First hole band in a continuum model of twisted bilayer MoS₂ at 3.7°, with a 2 meV bias

Take a moiré period of 4.9 nm and a mass of 0.55 mₑ, rounded so that a wave p = (h, j), in reciprocal vectors 60° apart, costs 152|p|² = 152(h² + hj + j²) meV. Summing over g = (1, 0), (−1, 1), (0, −1), and with illustrative couplings, one valley's holes see −10 Σ cos(g·r + 90°) + 1 in layer 1 and −10 Σ cos(g·r − 90°) − 1 in layer 2. Tunnelling out of layer 2 multiplies by −13 Σ exp(iq·r), over q = (−1/3, −1/3), (2/3, −1/3), (−1/3, 2/3). Bloch vector k has p = k + G + K in layer 1 and k + G − K in layer 2, with K = (1/3, 1/3). G is any reciprocal vector. With bands E₁(k) ≤ E₂(k) ≤ …, bound the first one's width W and the gap Δ = min E₂ − max E₁, and test whether the band is topological.

Bounds not marked as approximate are rounded outwards (lower ones down, upper ones up), scaled squared distances up and margins down. Percentages and bounds on W and Δ come from the printed numbers.

The potential is at least −27 and the tunnelling at most 39 in norm, so H ≥ 152|p|² − 66. Using that on the waves beyond a cutoff, in the Schur complement, gives a lower matrix to set against Ritz's. At Γ and ±K, combine each wave with its turns by 120°, which takes (1, 0) to (−1, 1), and by 240°, weighted by 1, ωᵐ and ω²ᵐ, with ω = exp(2πi/3). H conserves this rotation index m, and the waves with |p|² ≤ 1/3 give these small matrices:

k | m | layer: diagonal entry | size of coupling | lowest level ≤ | with more waves
Γ | 0 | 1: 152/3 + 1 − 10 cos 90° = 155/3; 2: 152/3 − 1 − 10 cos 90° = 149/3 | 26 | 24.7 | [23.5, 23.6]
Γ | 1 | 1: 152/3 + 1 − 10 cos 210° ≈ 60.33; 2: 152/3 − 1 − 10 cos 210° ≈ 58.33 | 13 | 46.3 | [43.2, 43.3]
Γ | 2 | 1: 152/3 + 1 − 10 cos 330° ≈ 43.01; 2: 152/3 − 1 − 10 cos 330° ≈ 41.01 | 13 | 29.0 | [28.7, 28.8]
K | 0 | 1: 152/3 + 1 − 10 cos 90° = 155/3; 2: −1 | 13√3 | −9.3 | [−10.4, −10.3]
K | 1 | 1: 152/3 + 1 − 10 cos 330° ≈ 43.01 | – | 43.1 | [39.5, 39.6]
K | 2 | 1: 152/3 + 1 − 10 cos 210° ≈ 60.33 | – | 60.4 | [55.6, 55.7]
−K | 0 | 1: 1; 2: 152/3 − 1 − 10 cos 90° = 149/3 | 13√3 | −7.8 | [−8.9, −8.8]
−K | 1 | 2: 152/3 − 1 − 10 cos 330° ≈ 41.01 | – | 41.1 | [37.6, 37.7]
−K | 2 | 2: 152/3 − 1 − 10 cos 210° ≈ 58.33 | – | 58.4 | [53.8, 53.9]

In the whole zone |k| ≤ 1/√3, and one lower matrix serves for all levels below 41 if the omitted waves lie higher:

waves | omitted waves at least | upper − lower for E₁ and E₂ at the corners
24 | 152(√(13/3) − 1/√3)² − 66 ≈ 278 | up to about 0.077
42 | 152(√(19/3) − 1/√3)² − 66 ≈ 506 | up to about 0.00032

The rotations and a mirror with complex conjugation leave 1/6 of the zone, a triangle with corners Γ = (0, 0), K′ = (2/3, −1/3) and K = (1/3, 1/3) (K′ is equivalent to −K). Cut it into cells, and let μ ≤ E₁ be the lower matrix's least eigenvalue. For any point c, μ − 152|k − c|² is concave in k, so its least value at the corners bounds the whole cell. With rounded entries, four triangles give E₁ ≥ −15.3:

corners | μ there | c | 152 × squared distance to c | least difference
Γ, (1/3, −1/6), (1/6, 1/6) | 23.5, 0.8, −0.3 | (0.24, 0.01) | 9.2, 3.6, 2.9 | −3.2
(1/6, 1/6), (1/3, −1/6), K | −0.3, 0.8, −10.4 | (0.33, 0.16) | 3.9, 16.1, 4.7 | −15.3
(1/3, −1/6), (1/2, 0), K | 0.8, −4.9, −10.4 | (0.33, 0.16) | 16.1, 4.2, 4.7 | −15.3
(1/3, −1/6), K′, (1/2, 0) | 0.8, −8.9, −4.9 | (0.61, −0.22) | 9.9, 1.5, 5.6 | −10.5

From above, freeze each cell's lowest state at its centre. Its energy is convex in k, so the corners prove E₁ ≤ 27.8:

corners | frozen state's energy there
Γ, (1/6, −1/12), (1/6, 1/6) | 27.8, 17.1, 4.0
(1/6, −1/12), (1/3, −1/6), (1/6, 1/6) | 14.2, 5.2, 9.3
(1/6, 1/6), (1/3, −1/6), K | 0.6, 17.9, −6.5
(1/3, −1/6), K′, K | 4.4, 1.2, 16.3

E₂ is bounded from below like E₁, after adding to the lower matrix a large multiple of the projector on the centre's lowest state, which has rank one. Conversely, E₁ ≤ −10.343 at K, E₁ ≥ 23.573 at Γ and E₂ ≤ 19.005 at about (0.504, −0.008), found by the bisection below, so Δ ≤ −4.568 and W ≥ 33.916. The slack is the distance to that, as a share of it. Now bisect the worst cell repeatedly, each half keeping its parent's bound if that is better. Here the corner values and distances aren't rounded.

triangles, at most | min E₁ ≥ | max E₁ ≤ | min E₂ ≥ | W ≤ | slack | time
4 | −15.1 | 27.8 | 14.6 | 42.9 | 26% | 0.2 s
16 | −10.352 | 23.582 | 18.024 | 33.934 | 0.053% | 0.7 s
64 | −10.352 | 23.582 | 19.003 | 33.934 | 0.053% | 1.6 s

So 33.916 ≤ W ≤ 33.934 and −4.579 ≤ Δ ≤ −4.568 meV. The bands overlap in energy, so these bounds don't show that band 1 is separate, or decide its Chern number.

As the bias (half of which is added to layer 1, and half taken from the last layer) varies from its 2 meV, these are the lowest state's m and the least margin by which it lies below the next:

bias | Γ | K | −K
0 | 0, by 5.1 | 0, by 48 | 0, by 48
5 | 0, by 5.0 | 0, by 52 | 0, by 44
15 | 0, by 4.0 | 0, by 61 | 0, by 35
40 | 0, by 0.48 | 0, by 83 | 0, by 18
80 | 2, by 3.1 | 0, by 118 | 0, by 2.8

So bands 1 and 2 touch at Γ between 40 and 80.